Exactly solvable pieces for the spin-1/2 Heisenberg model on the rhombus-decorated body-centred cubic lattice

Spins 1/2 sit on the infinite body-centred cubic lattice with every bond replaced by two paths of two bonds. Its 3D cell has nine sites (A, B1 to B8), and B1(0,0,−1) is B1 shifted by (0,0,−1) cells. Each cell's 16 bonds are equivalent, with J = 1: A–B1, A–B1(0,0,−1), A–B2, A–B2(0,0,−1), A–B3, A–B3(1,0,0), A–B4, A–B4(−1,−1,−1), A–B5, A–B5(0,−1,0), A–B6, A–B6(0,−1,0), A–B7, A–B7(1,0,0), A–B8, A–B8(1,1,1).
H = Σ J Sᵢ·Sⱼ counts each bond once, with ħ = 1. Bound the ground-state energy per site, e.

Decimal bounds are rounded outwards (lower ones down, upper ones up). Gaps and percentages come from the printed numbers.

Let c be the mean of ⟨S·S⟩ over the bonds. There are 16/9 bonds per site, so e = (16/9)c. An operator inequality on a small piece, averaged over its symmetry copies, constrains c in any state. Minimizing e under such constraints gives a lower bound. A piece's sites are numbered as listed, and a sum of spins shares its letter with its quantum number.

Single bonds allow −3/4 ≤ c ≤ 1/4, so e ≥ −4/3, with the optimum c = −3/4.

Stars.
(a) On the 16-arm star {A, B1, B2, B3, B4, B5, B6, B7, B8, B1(0,0,−1), B2(0,0,−1), B3(1,0,0), B5(0,−1,0), B6(0,−1,0), B7(1,0,0), B4(−1,−1,−1), B8(1,1,1)}, K = S₂+…+S₁₇ and T = S₁+K give S₁·K = (1/2)T(T+1) − (1/2)K(K+1) − 3/8, with minimum −9/2 at (K, T) = (8, 15/2) (next −4 at (7, 13/2), then −7/2 at (6, 11/2)). Its 16 bonds give 16c ≥ −9/2, which the last optimum's −12 violates.
By (a), e = (1/9)(16c) ≥ −1/2, now at c = −9/32.

Complete multipartite pieces.
(b) On the square {A, A(1,0,0), B3(1,0,0), B7(1,0,0)} (opposite corners first), K = S₁+S₂, L = S₃+S₄ and T = K+L give K·L = (1/2)T(T+1) − (1/2)L(L+1) − (1/2)K(K+1), with minimum −2 at (K, L, T) = (1, 1, 0) (next −1 at (1, 1, 1)). Its four bonds give 4c ≥ −2, which the last optimum's −9/8 satisfies.
They gain nothing, as c = −9/32 still satisfies the one inequality kept for these pieces.

Trial states give upper bounds.
Put B1, B2, B3, B4, B5, B6, B7 and B8 down and A up in every cell. Then 16 of 16 bonds are antiparallel, so c = −1/4 and e ≤ −4/9 < −0.4444.
On each antiparallel bond, with i up and j down, now apply exp(−2iθ SˣᵢSʸⱼ), and write s = sin θ, u = cos θ. These gates commute, and a partner of spin S shortens a site's mean spin by u^(2S). Summing 2S over a site's partners gives m = 16 (A) and 2 (B1, B2, B3, B4, B5, B6, B7, B8). With g = uᵐ⁻¹, a gated bond's ⟨S·S⟩ is multiplied by gᵢgⱼ + s(gᵢ + gⱼ):
  c = −(1/4)u¹⁶ − (1/4)su − (1/4)su¹⁵
At s = 0.12, c ≈ −0.2793 and e ≤ −0.4965.

Each row keeps the pieces above it, except in the last column. Gaps run from the exact fractions above to the −0.4965 of the gated state, relative to its magnitude.
pieces added | inequalities kept for these pieces (the strongest for each left side) | e ≥ | gap | e ≥ from these and single bonds
single bonds | 2 | −1.3334 | 169% | −1.3334
stars | 1 | −0.5000 | 0.70% | −0.5000
complete multipartite pieces | 1 | −0.5000 | 0.70% | −0.8889
The last column also rests on:
  for complete multipartite pieces, e = (4/9)(4c) ≥ −8/9

So −0.5000 ≤ e ≤ −0.4965.